Bounds on the magnetization curve of the spin-1 Heisenberg antiferromagnet on the kagome lattice with fully connected hexagons, J = (1, 1, 1)

Spins 1 sit on the infinite kagome lattice with fully connected hexagons. Its 2D cell has three sites (A1 to A3), and A2(0,−1) is A2 shifted by (0,−1) cells. Each cell's 15 bonds form three symmetry classes:
class 1, J₁ = 1: A1–A2, A1–A2(0,−1), A1–A3, A1–A3(1,−1), A2–A3, A2–A3(1,0) (making a connected net)
class 2, J₂ = 1: A1–A2(−1,0), A1–A2(1,−1), A1–A3(1,0), A1–A3(0,−1), A2–A3(0,1), A2–A3(1,−1) (second neighbours, making separate nets)
class 3, J₃ = 1: A1–A1(1,0), A2–A2(1,−1), A3–A3(0,1) (diameters of the hexagons, making chains)
H = Σ J Sᵢ·Sⱼ − h Σ Sᶻᵢ counts each bond once, with ħ = 1. Bound the ground-state energy per site e at every h ≥ 0, and the field h* at which all spins become polarized.

Decimal bounds and ranges are rounded outwards (lower ends down, upper ends up). Gaps come from the rounded bounds.

Let c₁, c₂, c₃ be the mean of ⟨S·S⟩ over each class, and m that of ⟨Sᶻ⟩. Then e = 2c₁ + 2c₂ + c₃ − hm. A piece with total spin T has Tᶻ ≤ T, so any rising line under its levels, plotted against T, is an operator inequality in Tᶻ. Averaged over the piece's symmetry copies, it holds for these means in any state. S₁, S₂, … are a piece's spins as listed, and a sum of spins shares its letter with its quantum number.

The bond A1–A2 has levels −2, −1, 1 at T = 0, 1, 2, so c₁ ≥ max[−2, 2m − 2, 4m − 3].
The bond A1–A2(−1,0) likewise gives c₂ ≥ max[−2, 2m − 2, 4m − 3].
The bond A1–A1(1,0) likewise gives c₃ ≥ max[−2, 2m − 2, 4m − 3].
(a) On the 6-site simplex {A1, A3, A1(−1,0), A2(−1,0), A2(0,−1), A3(0,−1)}, T = S₁+…+S₆ gives (the sum of all pairs' products among S₁, S₂, S₃, S₄, S₅, S₆) = (1/2)T(T+1) − 6. Its lowest level for each T is −6, −5, −3, 0, 4, 9, 15 at T = 0, 1, 2, 3, 4, 5, 6, and Tᶻ averages to 6m. So
  6c₁ + 6c₂ + 3c₃ ≥ max[−6, 6m − 6, 12m − 7, 18m − 9, 24m − 12, 30m − 16, 36m − 21].

Minimizing e under these, with c₁ ≤ 1, c₂ ≤ 1, c₃ ≤ 1 and |m| ≤ 1, gives a broken line:
h | optimal c₁, c₂, c₃ | optimal m | e ≥
0 to 2 | 1, −1, −2 | 0 | −2
2 to 4 | 1, −1, −5/3 | 1/6 | −5/3 − (1/6)h
4 to 6 | 1, −5/6, −4/3 | 1/3 | −1 − (1/3)h
6 to 8 | 1, −1/2, −1 | 1/2 | −(1/2)h
8 to 10 | 1, −1/6, −1/3 | 2/3 | 4/3 − (2/3)h
10 to 12 | 1, 1/3, 1/3 | 5/6 | 3 − (5/6)h
above 12 | 1, 1, 1 | 1 | 5 − h
As e is concave in h, and its slope is at least −1, only the corners need proof, each by a positive combination of the inequalities. For example:
  h = 0: e = (2c₁ + 2c₂ + c₃) ≥ −2
  h = 6: e = (2c₁ + 2c₂ + c₃ − 6m) ≥ −3
  h = 12: e = (2c₁ + 2c₂ + c₃ − 12m) ≥ −7

Trial states give upper bounds. In the cone state the spins have azimuth 0° at A1, 90° at A2, 180° at A3, advancing by 0° and 270° per cell along the axes, and one polar angle θ. So e ≤ −sin²θ + 5 cos²θ − h cos θ, which is least at cos θ = (1/12)h, up to 1.
State 1 has A1 down and the rest up: c₁ = −1/3, c₂ = −1/3, c₃ = 1 and m = 1/3, so e ≤ −1/3 − (1/3)h.
State 2 has all spins up: c₁ = 1, c₂ = 1, c₃ = 1 and m = 1, so e ≤ 5 − h.

The pieces are added one at a time below. Gaps are relative to 1.000, the size of the trial energy at h = 0. The last column is what the inequalities allow once e is at most the trial energy, before that is rounded.
h | e ≥ from bonds | with (a) | e ≤ | gap | m over its saturated value
0 | −10.000 | −2.000 | −1.000 (cone) | 100% | ≤ 0.34
2 | −10.000 | −2.000 | −1.166 (cone) | 83% | ≤ 0.46
4 | −10.000 | −2.334 | −1.666 (state 1) | 67% | ≤ 0.59
6 | −10.000 | −3.000 | −2.500 (cone) | 50% | 0.12 to 0.71
8 | −10.000 | −4.000 | −3.666 (cone) | 33% | 0.33 to 0.84
10 | −10.000 | −5.334 | −5.166 (cone) | 17% | 0.58 to 0.92

Above h = 12 the lower bound equals the polarized state's energy, so h* ≤ 12. The cone is lower than that state up to h = 12. So h* = 12 exactly.